Barta's bound for the XXZ model on a triangular trapezohedron

For 8 spins 1/2, H = Σ (SᵢˣSⱼˣ + SᵢʸSⱼʸ + 0.5 SᵢᶻSⱼᶻ) over 12 bonds: 1–2, 1–6, 1–7, 2–3, 2–8, 3–4, 3–7, 4–5, 4–8, 5–6, 5–7, 6–8. Bound the lowest energy E with total Sᶻ = 0, and the step from E to the lowest energy with Sᶻ = 1.

Bounds are rounded outwards (lower ones down, upper ones up) unless marked “about”. Errors and the step's range come from the printed bounds.

Rotating the sublattice {1,3,5,8} by π about z (Marshall) makes every exchange element −1/2, so E ≥ min Hψ/ψ for any ψ > 0 on the 70 configurations with 4 spins down. If a counts antiparallel bonds, ψ = 1 has Hψ/ψ = 1.5 − 0.75a. As a is at most 12 and averages 12×2×4×4/(8×7) = 48/7, −7.5 ≤ E ≤ −3.642.

Take ψ = tᵃ with t = 1.19. Exchanging an antiparallel bond's spins adds −½t^(the change in a) to the diagonal energy. The worst configuration at each a:
a | configurations | down spins of the worst | Hψ/ψ
12 | 2 | {2,4,6,7} | −1.5 − ½(12t⁻⁴) ≥ −4.493
8 | 30 | {1,2,4,5} | −0.5 − ½(8) ≥ −4.500
6 | 32 | {1,2,3,4} | −½(4t² + 2) ≥ −3.833
4 | 6 | {1,2,3,7} | 0.5 − ½(4t⁴) ≥ −3.511
So E ≥ −4.500.

For comparison, a star of d bonds with Sᶻ = m has its lowest level at −Δ/4 − ½√((d+1)²/4 + (Δ² − 1)m²) if |m| ≤ (d − 1)/2, where Δ = 0.5 is the zz coupling. Its polarized states, at Δd/4, lie higher. H is the sum of the stars of 3 bonds around {1,3,5,8}, with the minima −0.125 − 4/4, so E ≥ −4×1.125 = −4.5.

The eigenvector certifies −4.13175 ≤ E ≤ −4.13174. Barta's and Rayleigh's bounds, each optimized, with parameters counted after symmetry and errors relative to that upper end:
  tᵃ (1 parameter): −4.500 (8.9%) and −4.102 (0.72%)
  + pairs at distance 2 (2 parameters): −4.291 (3.9%) and −4.119 (0.31%)
  + all pairs (2 parameters): −4.291 (3.9%) and −4.119 (0.31%)
Rayleigh's best t is about 1.248, and at its unrounded value Barta's bound is about −4.501.

With 3 spins down, such functions give [−3.65313, −3.65312]. So by them alone the step lies between −3.65313 + 4.119 = 0.46587 and −3.65312 + 4.291 = 0.63788. That sector's eigenvector certifies [−3.65313, −3.65312], and the two eigenvectors narrow the difference to [0.47861, 0.47863].